An angle-dependent inverse-square term in three dimensions

(a) In polar coordinates in three dimensions, let K = −∇² + r² + V(θ)/r² with V = 1 + 2 cos θ − 16 cos²θ (ħ²/2m = 1). Decide whether K is bounded below, and if so enclose its lowest energy E₀.
(b) As in (a), with V = 1 + 6 cos θ − 16 cos²θ.
(c) As in (a), with V = 1 + 10 cos θ − 16 cos²θ.

Bounds are rounded outwards (lower ones down, upper ones up). Gaps and percentages come from the rounded numbers as printed.

(a) Let Λ be the lowest level of the angular operator H = L² + V. The radial problem has Λ/r², so by Hardy's inequality K is bounded below if Λ > −1/4, and not if Λ < −1/4. The ground state of H has no node, so work among functions of θ alone. The angular Laplacian is Δψ = ψ″ + ψ′ cot θ, with weight sin θ. With c = cos θ ∈ [−1, 1], V = −16c² + 2c + 1.

For real W(θ), integrating ‖ψ′ + Wψ‖² by parts gives H = A†A + U, with A = d/dθ + W and U = V + div W − W², where div W = W′ + W cot θ. As A†A ≥ 0, Λ ≥ inf U, and a number lies under U if the difference can be written with no negative term. With W = (bc + a) sin θ, U = b²c⁴ + 2abc³ + (a² − b² + 3b − 16)c² + (−2ab + 2a + 2)c − a² − b + 1, and inf U is largest near a = −1.14 and b = 2.46. For W = (11c/4 − 1) sin θ,
  div W = 33c²/4 − 2c − 11/4 and W² = −121c⁴/16 + 11c³/2 + 105c²/16 − 11c/2 + 1
  U = 121c⁴/16 − 11c³/2 − 229c²/16 + 11c/2 − 11/4
  U + 21/2 = (121/16)(c² − 4c/11 − 1)² + (3/16)(c + 1)(1 − c) ≥ 0
so Λ ≥ −21/2 = −10.5.

Take ψ = 1 − 10c + 17c², so that ψ′ = (10 − 34c) sin θ. Averaging over the normalized measure, ⟨cⁿ⁺²⟩/⟨cⁿ⟩ = (n + 1)/(n + 3) and odd moments vanish, so ⟨c²⟩ = 1/3, ⟨c⁴⟩ = 1/5 and ⟨c⁶⟩ = 1/7. Then
  norm = ⟨289c⁴ − 340c³ + 134c² − 20c + 1⟩ = 289/5 + 134/3 + 1 = 1552/15
  kinetic = ⟨−1156c⁴ + 680c³ + 1056c² − 680c + 100⟩ = −1156/5 + 352 + 100 = 1104/5
  potential = ⟨−4624c⁶ + 6018c⁵ − 2535c⁴ + 248c³ + 78c² − 18c + 1⟩ = −4624/7 − 507 + 26 + 1 = −7984/7
and Λ ≤ (1104/5 − 7984/7)/(1552/15) = −6036/679 < −8.88.

So −10.50 ≤ Λ ≤ −8.88, a gap of 17% of Λ's distance from the Hardy limit (9.55). Numerically (uncertified) Λ ≈ −9.798. On the same scale the lower bound misses it by 7.4%, and the upper by 9.6%. As Λ < −1/4, K is unbounded below: shrinking a state sends its energy to −∞.

(b) With c = cos θ ∈ [−1, 1], V = −16c² + 6c + 1.

With W = ac sin θ, U = a²c⁴ + (−a² + 3a − 16)c² + 6c + 1 − a, and inf U is largest near a = 3.81. For W = 4c sin θ,
  div W = 12c² − 4 and W² = 16c² − 16c⁴
  U = 16c⁴ − 20c² + 6c − 3
  U + 57/4 = 16c⁴ − 20c² + 6c + 45/4 = 16(c² − 3/4)² + 4(c + 3/4)² ≥ 0
so Λ ≥ −57/4 = −14.25.

Take ψ = 1 − 16c + 22c², so that ψ′ = (16 − 44c) sin θ. Averaging over the normalized measure, ⟨cⁿ⁺²⟩/⟨cⁿ⟩ = (n + 1)/(n + 3) and odd moments vanish, so ⟨c²⟩ = 1/3, ⟨c⁴⟩ = 1/5 and ⟨c⁶⟩ = 1/7. Then
  norm = ⟨484c⁴ − 704c³ + 300c² − 32c + 1⟩ = 484/5 + 100 + 1 = 989/5
  kinetic = ⟨−1936c⁴ + 1408c³ + 1680c² − 1408c + 256⟩ = −1936/5 + 560 + 256 = 2144/5
  potential = ⟨−7744c⁶ + 14168c⁵ − 8540c⁴ + 1608c³ + 92c² − 26c + 1⟩ = −7744/7 − 1708 + 92/3 + 1 = −58435/21
and Λ ≤ (2144/5 − 58435/21)/(989/5) < −11.89.

So −14.25 ≤ Λ ≤ −11.89, a gap of 18% of Λ's distance from the Hardy limit (13.0). Numerically (uncertified) Λ ≈ −13.255. On the same scale the lower bound misses it by 7.7%, and the upper by 11%. As Λ < −1/4, K is unbounded below: shrinking a state sends its energy to −∞.

(c) With c = cos θ ∈ [−1, 1], V = −16c² + 10c + 1.

With W = a sin θ, U = (a² − 16)c² + (2a + 10)c + 1 − a², and inf U is largest near a = −4.12. For W = −(33/8) sin θ,
  div W = −33c/4 and W² = 1089/64 − 1089c²/64
  U = 65c²/64 + 7c/4 − 1025/64
  U + 1677/100 = 65c²/64 + 7c/4 + 1207/1600 = (65/64)(c + 56/65)² + 11/20800 ≥ 0
so Λ ≥ −1677/100 = −16.77.

Take ψ = 1 − 19c + 25c², so that ψ′ = (19 − 50c) sin θ. Averaging over the normalized measure, ⟨cⁿ⁺²⟩/⟨cⁿ⟩ = (n + 1)/(n + 3) and odd moments vanish, so ⟨c²⟩ = 1/3, ⟨c⁴⟩ = 1/5 and ⟨c⁶⟩ = 1/7. Then
  norm = ⟨625c⁴ − 950c³ + 411c² − 38c + 1⟩ = 125 + 137 + 1 = 263
  kinetic = ⟨−2500c⁴ + 1900c³ + 2139c² − 1900c + 361⟩ = −500 + 713 + 361 = 574
  potential = ⟨−10000c⁶ + 21450c⁵ − 15451c⁴ + 3768c³ + 15c² − 28c + 1⟩ = −10000/7 − 15451/5 + 5 + 1 = −157947/35
and Λ ≤ (574 − 157947/35)/263 < −14.97.

So −16.77 ≤ Λ ≤ −14.97, a gap of 11% of Λ's distance from the Hardy limit (16.5). Numerically (uncertified) Λ ≈ −16.754. On the same scale the lower bound misses it by 0.097%, and the upper by 11%. As Λ < −1/4, K is unbounded below: shrinking a state sends its energy to −∞.